Temple and Schur bounds for Fe₅ as a sulfide-bridged cubane with a dangling site

All 5 sites are Fe²⁺ (s = 2). H = Σ J Sᵢ·Sⱼ over 7 bonds (model values, cm⁻¹):
J = 180 on 2–4
J = 150 on 1–2, 1–3, 1–4, 3–4, 4–5
J = 130 on 2–3
Bound E(S), the lowest energy of total spin S, and find the ground state's spin.

Bounds are rounded outwards (lower ones down, upper ones up), and the squared elements w and the terms of Schur's sum are rounded up. Errors and differences come from the printed numbers.

With S(…) summing spins, H is H₀ = 130 S₂·S₃ + 150 S₁·S(2,3) + 150 S(1,2,3,5)·S₄ plus V = 30 S₂·S₄. If S(2,3), S(1,2,3) and S(1,2,3,5) have spins a, b and c, H₀ has Kambe's levels ε = −10 a(a+1) + 75 b(b+1) − 75 c(c+1) + 75 S(S+1) − 1680. Also 30 S₂·S₄ ≥ −30×2×(2 + 1) = −180.

By Weyl, a sector's nth level is at least its nth ε − 180; ρ is this bound for n = 2. Its first Kambe state has ⟨H⟩ = η ≥ E, where each bond of V adds J × projection factors × the dot product of the groups it joins. V's squared elements w to other states follow from 6j symbols, and only nonzero ones are listed. Temple gives E ≥ η − Σw/(ρ − η) if η < ρ. The Schur complement gives E ≥ L if L < ρ and Σ w/(ε − 180 − L) ≤ η − L.

S = 2, 65 multiplets: (a, b, c) = (4, 2, 4) at ε = −2480, (3, 2, 4) at −2400, (2, 2, 4) at −2340, (1, 2, 4) at −2300, …
  η = −2480 + 30×(5/12)×(−10) = −2605, and ρ = −2580.
  To (3, 2, 4) at −2400: w = 30²×25/28 < 803.58
  To (3, 1, 3) at −2100: w = 30²×243/245 < 892.66
  To (4, 3, 4) at −2030: w = 30²×125/252 < 446.43
  To (3, 3, 4) at −1950: w = 30²×5/588 < 7.6531
  To (4, 2, 3) at −1880: w = 30²×25/28 < 803.58
  To (3, 2, 3) at −1800: w = 30²×9/196 < 41.327
  To (4, 3, 3) at −1430: w = 30²×5/588 < 7.6531
  To (3, 3, 3) at −1350: w = 30²×1/6860 < 0.1312
  Temple: E ≥ −2605 − 3003.0144/25 ≥ −2725.13, worse than Weyl's −2660.
  Schur: L = −2627.18 works, as 803.58/47.18 + 892.66/347.18 + 446.43/417.18 + 7.6531/497.18 + 803.58/567.18 + 41.327/647.18 + 7.6531/1017.18 + 0.1312/1097.18 ≤ 17.0323 + 2.5712 + 1.0702 + 0.0154 + 1.4168 + 0.0639 + 0.0076 + 0.0002 = 22.1776 ≤ 22.18.

S = 1, 45 multiplets: (a, b, c) = (3, 1, 3) at ε = −2400, (2, 1, 3) at −2340, (1, 1, 3) at −2300, (4, 2, 3) at −2180, …
  η = −2400 + 30×(1/3)×(−8) = −2480, and ρ = −2520.
  To (2, 1, 3) at −2340: w = 30²×128/45 = 2560
  To (4, 2, 3) at −2180: w = 30²×48/35 < 1235
  To (3, 2, 3) at −2100: w = 30²×16/15 = 960
  To (2, 0, 2) at −2040: w = 30²×56/75 = 672
  To (2, 2, 3) at −2040: w = 30²×64/525 < 109.8
  To (3, 1, 2) at −1950: w = 30²×28/45 = 560
  To (2, 1, 2) at −1890: w = 30²×56/225 = 224
  To (4, 2, 2) at −1730: w = 30²×6/175 < 30.86
  To (3, 2, 2) at −1650: w = 30²×2/75 = 24
  To (2, 2, 2) at −1590: w = 30²×8/2625 < 2.743
  Temple fails, as η ≥ ρ.
  Schur: L = −2559.17 works, as 2560/39.17 + 1235/199.17 + 960/279.17 + 672/339.17 + 109.8/339.17 + 560/429.17 + 224/489.17 + 30.86/649.17 + 24/729.17 + 2.743/789.17 ≤ 65.357 + 6.201 + 3.439 + 1.982 + 0.324 + 1.305 + 0.458 + 0.048 + 0.033 + 0.004 = 79.151 ≤ 79.17.

S = 3, 70 multiplets: (a, b, c) = (4, 3, 5) at ε = −2330, (3, 3, 5) at −2250, (2, 3, 5) at −2190, (1, 3, 5) at −2150, …
  η = −2330 + 30×(13/40)×(−12) = −2447, and ρ = −2430.
  To (3, 3, 5) at −2250: w = 30²×27/28 < 867.9
  To (4, 2, 4) at −2030: w = 30²×55/63 < 785.8
  To (3, 2, 4) at −1950: w = 30²×55/49 < 1011
  To (4, 4, 5) at −1730: w = 30²×33/100 = 297
  To (3, 4, 5) at −1650: w = 30²×3/700 < 3.858
  To (4, 3, 4) at −1580: w = 30²×1859/3600 = 464.75
  To (3, 3, 4) at −1500: w = 30²×11/336 < 29.47
  To (4, 4, 4) at −980: w = 30²×11/2800 < 3.536
  To (3, 4, 4) at −900: w = 30²×1/19600 < 0.04592
  Temple: E ≥ −2447 − 3463.35992/17 ≥ −2650.73, worse than Weyl's −2510.
  Schur: L = −2473.91 works, as 867.9/43.91 + 785.8/263.91 + 1011/343.91 + 297/563.91 + 3.858/643.91 + 464.75/713.91 + 29.47/793.91 + 3.536/1313.91 + 0.04592/1393.91 ≤ 19.766 + 2.978 + 2.94 + 0.527 + 0.006 + 0.651 + 0.038 + 0.003 + 0.001 = 26.91 ≤ 26.91.

Diagonalization certifies −2614.6747 ≤ E(2) ≤ −2614.6746. Errors from that upper end, relative to η − E ≈ −2605 + 2614.6746 = 9.6746, with Schur and Ritz keeping the lowest Kambe states exactly:
  Weyl: ≥ −2660 (468%)
  Temple: ≥ −2725.13 (1142%)
  1 state: ≥ −2627.18 (129%), ≤ −2605 (100%)
  2 states: ≥ −2616.33 (17%), ≤ −2610.91 (39%)
  3 states: ≥ −2615.56 (9.2%), ≤ −2611.40 (34%)
  5 states: ≥ −2615.52 (8.7%), ≤ −2611.44 (33%)
  9 states: ≥ −2614.92 (2.5%), ≤ −2613.24 (15%)
  16 states: ≥ −2614.6801 (0.057%), ≤ −2614.640 (0.36%)
Second-order perturbation theory, −2605 − 803.58/80 − 892.66/380 − 446.43/450 − 7.6531/530 − 803.58/600 − 41.327/680 − 7.6531/1050 − 0.1312/1130 ≈ −2619.81, is too low by 53% of η − E.

For other spins Weyl gives E(0) ≥ −2370 from (2, 0, 2), E(4) ≥ −2210 from (4, 4, 6), E(5) ≥ −1760 from (4, 5, 7), and no less for the rest. So S = 2 is lowest, by between −2559.17 + 2614.6746 = 55.5046 and −2480 + 2614.6747 = 134.6747 cm⁻¹.